Keeping one direction of a positive remainder for a linear rotor in an axial field

(a) A linear rotor has H = L² + V with V = cos θ + 2 cos³θ, in units of its rotational constant. E₀ is its lowest energy with L_z = 1. Compare V with a solvable potential, then improve that bound by the Cauchy–Schwarz inequality.
(b) As in (a), with V = 2 cos θ + 2 cos³θ.
(c) As in (a), with V = 4 cos θ + 2 cos³θ.

Bounds are rounded outwards (lower ones down, upper ones up). Percentages come from the rounded numbers as printed.

(a) Writing ψ = f(θ) sin θ e^(iϕ) turns H into −∇² + V on f, where ∇²f = f″ + 3f′ cot θ, with weight sin³θ, and V gains the constant 2. With c = cos θ ∈ [−1, 1] and the constant 2 included, V = 2c³ + c + 2.

Without V, H₀ has the levels n(n + 3), with φ = 1 at energy e₀ = 0 and a gap Δ = 4 above it. The remainder P = V + 1 is nonnegative,
  V + 1 = 2c³ + c + 3 = (c + 1)[2(c − 1/2)² + 5/2] ≥ 0
and dropping it gives E₀ ≥ −1.

Keep instead P ≥ |Pφ⟩⟨Pφ|/⟨P⟩ and H₀ ≥ e₀ + Δ(1 − |φ⟩⟨φ|). Their sum exceeds e₀ by at least the lower eigenvalue δ of a 2 × 2 matrix on the span of φ and Pφ, with trace Δ + ⟨P²⟩/⟨P⟩ and determinant Δ⟨P⟩. Averaging over the normalized measure, ⟨cⁿ⁺²⟩/⟨cⁿ⟩ = (n + 1)/(n + 5) and odd moments vanish, so ⟨c²⟩ = 1/5, ⟨c⁴⟩ = 3/35 and ⟨c⁶⟩ = 1/21. Then
  ⟨P⟩ = ⟨2c³ + c + 3⟩ = 3
  ⟨P²⟩ = ⟨4c⁶ + 4c⁴ + 12c³ + c² + 6c + 9⟩ = 4/21 + 12/35 + 1/5 + 9 = 146/15
  trace = 4 + (146/15)/3 = 326/45 and determinant = 12
so E₀ ≥ −1 + δ = −1 + 163/45 − √((163/45)² − 12) > 1.563. From above, φ itself gives E₀ ≤ −1 + 3 = 2.

Take f = 1 − 2c/3 + c²/3, so that f′ = (2/3 − 2c/3) sin θ. With the same moments,
  norm = ⟨c⁴/9 − 4c³/9 + 10c²/9 − 4c/3 + 1⟩ = 1/105 + 2/9 + 1 = 388/315
  kinetic = ⟨−4c⁴/9 + 8c³/9 − 8c/9 + 4/9⟩ = −4/105 + 4/9 = 128/315
  potential = ⟨2c⁷/9 − 8c⁶/9 + 7c⁵/3 − 26c⁴/9 + 20c³/9 + 8c²/9 − 5c/3 + 2⟩ = −8/189 − 26/105 + 8/45 + 2 = 1784/945
and E₀ ≤ (128/315 + 1784/945)/(388/315) = 542/291 < 1.863.

So 1.563 ≤ E₀ ≤ 1.863, a gap of 6.2% of the height above the bottom of the well (4.83). Numerically (uncertified) E₀ ≈ 1.8265. On the same scale the lower bounds −1.000 and 1.563 miss it by 59% and 5.5%, and the upper bounds 2.000 and 1.863 by 3.6% and 0.76%. The projection recovers 91% of what dropping P lost.

(b) With c = cos θ ∈ [−1, 1] and the constant 2 included, V = 2c³ + 2c + 2.

Without V, H₀ has the levels n(n + 3), with φ = 1 at energy e₀ = 0 and a gap Δ = 4 above it. The remainder P = V + 2 is nonnegative,
  V + 2 = 2c³ + 2c + 4 = (c + 1)[2(c − 1/2)² + 7/2] ≥ 0
and dropping it gives E₀ ≥ −2.

Averaging over the normalized measure, ⟨cⁿ⁺²⟩/⟨cⁿ⟩ = (n + 1)/(n + 5) and odd moments vanish, so ⟨c²⟩ = 1/5, ⟨c⁴⟩ = 3/35 and ⟨c⁶⟩ = 1/21. Then
  ⟨P⟩ = ⟨2c³ + 2c + 4⟩ = 4
  ⟨P²⟩ = ⟨4c⁶ + 8c⁴ + 16c³ + 4c² + 16c + 16⟩ = 4/21 + 24/35 + 4/5 + 16 = 1856/105
  trace = 4 + (1856/105)/4 = 884/105 and determinant = 16
so E₀ ≥ −2 + δ = −2 + 442/105 − √((442/105)² − 16) > 0.898. From above, φ itself gives E₀ ≤ −2 + 4 = 2.

Take f = 1 − c + c²/2, so that f′ = (1 − c) sin θ. With the same moments,
  norm = ⟨c⁴/4 − c³ + 2c² − 2c + 1⟩ = 3/140 + 2/5 + 1 = 199/140
  kinetic = ⟨−c⁴ + 2c³ − 2c + 1⟩ = −3/35 + 1 = 32/35
  potential = ⟨c⁷/2 − 2c⁶ + 9c⁵/2 − 11c⁴/2 + 4c³ − 2c + 2⟩ = −2/21 − 33/70 + 2 = 43/30
and E₀ ≤ (32/35 + 43/30)/(199/140) = 986/597 < 1.652.

So 0.898 ≤ E₀ ≤ 1.652, a gap of 13% of the height above the bottom of the well (5.60). Numerically (uncertified) E₀ ≈ 1.6020. On the same scale the lower bounds −2.000 and 0.898 miss it by 64% and 13%, and the upper bounds 2.000 and 1.652 by 7.1% and 0.89%. The projection recovers 80% of what dropping P lost. Temple's inequality can't use this φ and this gap, because ⟨P⟩ ≥ Δ.

(c) With c = cos θ ∈ [−1, 1] and the constant 2 included, V = 2c³ + 4c + 2.

Without V, H₀ has the levels n(n + 3), with φ = 1 at energy e₀ = 0 and a gap Δ = 4 above it. The remainder P = V + 4 is nonnegative,
  V + 4 = 2c³ + 4c + 6 = (c + 1)[2(c − 1/2)² + 11/2] ≥ 0
and dropping it gives E₀ ≥ −4.

Averaging over the normalized measure, ⟨cⁿ⁺²⟩/⟨cⁿ⟩ = (n + 1)/(n + 5) and odd moments vanish, so ⟨c²⟩ = 1/5, ⟨c⁴⟩ = 3/35 and ⟨c⁶⟩ = 1/21. Then
  ⟨P⟩ = ⟨2c³ + 4c + 6⟩ = 6
  ⟨P²⟩ = ⟨4c⁶ + 16c⁴ + 24c³ + 16c² + 48c + 36⟩ = 4/21 + 48/35 + 16/5 + 36 = 856/21
  trace = 4 + (856/21)/6 = 680/63 and determinant = 24
so E₀ ≥ −4 + δ = −4 + 340/63 − √((340/63)² − 24) > −0.87. From above, φ itself gives E₀ ≤ −4 + 6 = 2.

Take f = 1 − c + c², so that f′ = (1 − 2c) sin θ. With the same moments,
  norm = ⟨c⁴ − 2c³ + 3c² − 2c + 1⟩ = 3/35 + 3/5 + 1 = 59/35
  kinetic = ⟨−4c⁴ + 4c³ + 3c² − 4c + 1⟩ = −12/35 + 3/5 + 1 = 44/35
  potential = ⟨2c⁷ − 4c⁶ + 10c⁵ − 10c⁴ + 10c³ − 2c² + 2⟩ = −4/21 − 6/7 − 2/5 + 2 = 58/105
and E₀ ≤ (44/35 + 58/105)/(59/35) = 190/177 < 1.08.

So −0.87 ≤ E₀ ≤ 1.08, a gap of 28% of the height above the bottom of the well (6.93). Numerically (uncertified) E₀ ≈ 0.932. On the same scale the lower bounds −4.00 and −0.87 miss it by 71% and 26%, and the upper bounds 2.00 and 1.08 by 15% and 2.1%. The projection recovers 63% of what dropping P lost. Temple's inequality can't use this φ and this gap, because ⟨P⟩ ≥ Δ.